Anticommutation bounds for Ising bonds with mixed axes on a triangulated polyhedron with 9 vertices

With Pauli matrices X, Y, Z on 9 sites, H is the sum of
−XᵢXⱼ on i–j = 1–3, 1–4, 3–4, 3–6, 4–7, 4–8, 6–7, 7–8
−2ZᵢZⱼ on i–j = 1–2, 1–5, 2–3, 5–8, 7–9, 8–9
−YᵢYⱼ on i–j = 2–5, 2–6, 4–5, 4–6, 5–6, 5–9, 6–9
Bound its lowest eigenvalue E₀.

Bounds, including those on the stars' eigenvalues, are rounded outwards (lower ones down, upper ones up). Percentages come from the printed bounds.

The 21 terms alone give E₀ ≥ −15×1 − 6×2 = −27. If strings P anticommute in pairs, (Σ cP)² = Σ c². Split H into such groups, and add up their minima:
  −X₁X₃ − 2Z₁Z₂ ≥ −√5
  −X₁X₄ − 2Z₁Z₅ − Y₄Y₅ ≥ −√6
  −X₃X₆ − 2Z₂Z₃ − Y₂Y₆ ≥ −√6
  −X₄X₇ − Y₄Y₆ ≥ −√2
  −X₆X₇ − 2Z₇Z₉ − Y₆Y₉ ≥ −√6
  −X₇X₈ − 2Z₅Z₈ ≥ −√5
  −2Z₈Z₉ − Y₅Y₉ ≥ −√5
  the 4 terms left, one by one, ≥ −4
So E₀ ≥ −3×√5 − 3×√6 − 4×1 − √2 ≥ −19.471.

Halving some terms between two groups does better:
  −X₁X₃ − Z₁Z₂ ≥ −√2
  −X₁X₄ − 2Z₁Z₅ − 0.5Y₄Y₅ ≥ −√5.25
  −X₃X₄ − Y₄Y₆ ≥ −√2
  −X₃X₆ − 2Z₂Z₃ − Y₂Y₆ ≥ −√6
  −X₄X₇ − Z₇Z₉ ≥ −√2
  −X₄X₈ − Z₅Z₈ − 0.5Y₄Y₅ ≥ −1.5
  −X₆X₇ − Z₇Z₉ − Y₆Y₉ ≥ −√3
  −X₇X₈ − Z₈Z₉ ≥ −√2
  −Z₁Z₂ − Y₂Y₅ ≥ −√2
  −Z₅Z₈ − Y₅Y₆ ≥ −√2
  −Z₈Z₉ − Y₅Y₉ ≥ −√2
So E₀ ≥ −7×√2 − √5.25 − √6 − 1.5 − √3 ≥ −17.873.

Or split H into stars, each with half of each of one site's bonds. Their lowest eigenvalues are at least −2.237 for {1,2,4,6,8,9}, −1.803 for {3,7} and −2.829 for {5}, so E₀ ≥ −19.857.

From above, take a stabilizer state with Z₁Z₂ = Z₁Z₅ = Z₂Z₃ = Z₅Z₈ = Z₇Z₉ = Z₈Z₉ = Y₄Y₆ = +1. The other 14 terms average 0, as each anticommutes with one of these (X₁X₃ with Z₁Z₂, X₁X₄ with Z₁Z₂, X₃X₄ with Z₂Z₃, X₃X₆ with Z₂Z₃, X₄X₇ with Z₇Z₉, X₄X₈ with Z₅Z₈, X₆X₇ with Z₇Z₉, X₇X₈ with Z₅Z₈, …). So E₀ ≤ −6×2 − 1 = −13.

Diagonalization certifies −15.96737 ≤ E₀ ≤ −15.96736. Relative to that upper bound, the groups are 12% off, the stars 24% and the stabilizer state 19%. A moment bound minimizes ⟨H⟩ requiring only ⟨O†O⟩ ≥ 0, for O in the span of 1 and:
  the 27 single Paulis (35 moments after symmetry): no gain over −27
  the 21 terms, knowing only which anticommute (Lovász): E₀ ≥ −17.706, 11% off
  the terms, with their true products (87 moments): E₀ ≥ −17.369, 8.8% off
  + all strings on a site or bond (574 moments, 0.2 s): E₀ ≥ −16.552, 3.7% off
  + products of touching terms (769 moments, 0.4 s): E₀ ≥ −16.118, 0.94% off
  + products of any two terms (1411 moments, 3 s): E₀ ≥ −15.9688, 0.0090% off

Uncertified means of each type of term:
term | Lovász | last relaxation | a ground state
XX | 0.605 | 0.494 | 0.494
ZZ | 0.740 | 0.747 | 0.747
YY | 0.571 | 0.436 | 0.435